The hyperfine ground state of a vacancy with 15 nuclei

A spin 1/2, S₁, has H = Σ A S₁·I (model values, MHz) with 3 × ¹¹B (I = 3/2, A = 24), 3 × ¹⁴N (I = 1, A = 15), 3 × ¹¹B (I = 3/2, A = −8) and 6 × ¹¹B (I = 3/2, A = −50). Bound the lowest energy E₀.

Bounds are rounded outwards (lower ones down, upper ones up), term by term in the sums for δ. Errors come from the printed bounds.

E₀ is at least the sum of the minima of H's parts, and for spins a ≤ b a dot product lies between −a(b+1) and ab. Nucleus by nucleus, E₀ ≥ −3×24×(1/2)×(3/2 + 1) − 3×15×(1/2)×(1 + 1) − 3×8×(1/2)×(3/2) − 6×50×(1/2)×(3/2) = −378.

Call the groups' total spins S₂ to S₅. A star of bonds has no sign problem, so by Perron–Frobenius the ground state has each at its largest size, K = 3×3/2 = 9/2 for S₂, 3×1 = 3 for S₃, 3×3/2 = 9/2 for S₄ and 6×3/2 = 9 for S₅. Lieb–Mattis gives its total spin, S = |9/2 + 3 − 9/2 − 9 − 1/2| = 13/2. The collinear state gives E₀ ≤ −(1/2)×(24×9/2 + 15×3 + 8×9/2 + 50×9) = −319.5, and group by group E₀ ≥ −24×(1/2)×(9/2 + 1) − 15×(1/2)×(3 + 1) − 8×(1/2)×(9/2) − 50×(1/2)×9 = −339.

Slice the couplings into nested layers, each with one coupling to a sum of spins S(…):
  9 S₁·S₂ ≥ −9×(1/2)×(9/2 + 1) = −24.75
  15 S₁·S(2,3) ≥ −15×(1/2)×(15/2 + 1) = −63.75
  −8 S₁·S₄ ≥ −8×(1/2)×(9/2) = −18
  −50 S₁·S₅ ≥ −50×(1/2)×9 = −225
So E₀ ≥ −331.5.

The negative couplings give at least −243, and the positive ones can be treated better. For spin 1/2 and A > 0 the ground state has every group up and the central spin down, mixed with single flip-flops. Its energy is −ΣAK/2 − δ, where the secular equation reads δ = Σ A²K/(2ΣAK + 2δ − A). Here 2ΣAK = 306 and A²K = 24²×9/2 = 2592, 15²×3 = 675. The right side falls with δ, so upper and lower bounds alternate, starting from half the largest A:
  δ ≤ 12 gives δ ≥ 2592/306 + 675/315 ≥ 8.47 + 2.14 = 10.61
  δ ≥ 10.61 gives δ ≤ 2592/303.22 + 675/312.22 ≤ 8.55 + 2.17 = 10.72
  δ ≤ 10.72 gives δ ≥ 2592/303.44 + 675/312.44 ≥ 8.542 + 2.16 = 10.702
  δ ≥ 10.702 gives δ ≤ 2592/303.404 + 675/312.404 ≤ 8.544 + 2.161 = 10.705
So E₀ ≥ −243 − (306/4 + 10.705) = −330.205.

From above, couple spins of sizes a and b to c (a ⊗ b → c), step by step. In a coupled state Sᵢ acts as gᵢS(X) (projection theorem), with g = 1 at first. Joining X to Y adds the energy G times the product S(X)·S(Y), where G = Σ A gᵢgⱼ over the bonds between them:
  Align S(1,4,5) to 14: g = 1/28 for spin 1/2, 9/28 for spin 9/2 and 9/14 for spin 9, inner bonds −8×2.25 − 50×4.5 = −243.
  Align S(2,3) to 15/2: g = 2/5 for spin 3 and 3/5 for spin 9/2.
  S(1,4,5) with S(2,3), 14 ⊗ 15/2 → 13/2: product (48.75 − 210 − 63.75)/2 = −112.5, G = 24×(1/28)×(3/5) + 15×(1/28)×(2/5) = 51/70, energy −2295/28.
So E₀ ≤ −243 − 2295/28 = −9099/28, with S = 13/2.

Diagonalizing 1029 states certifies −326.707 ≤ E₀ ≤ −326.706 MHz. Measured from the upper end, and relative to the 7.206 that it gains below the collinear state, the errors are 712% for nuclei, 171% for groups, 67% for layers, 49% for δ and 24% for the coupled state. At total Sᶻ = 13/2, ⟨Sᶻ⟩ ≈ 0.437 for S₁, −3.833 for S₂, −2.569 for S₃, 4.340 for S₄ and 8.125 for S₅.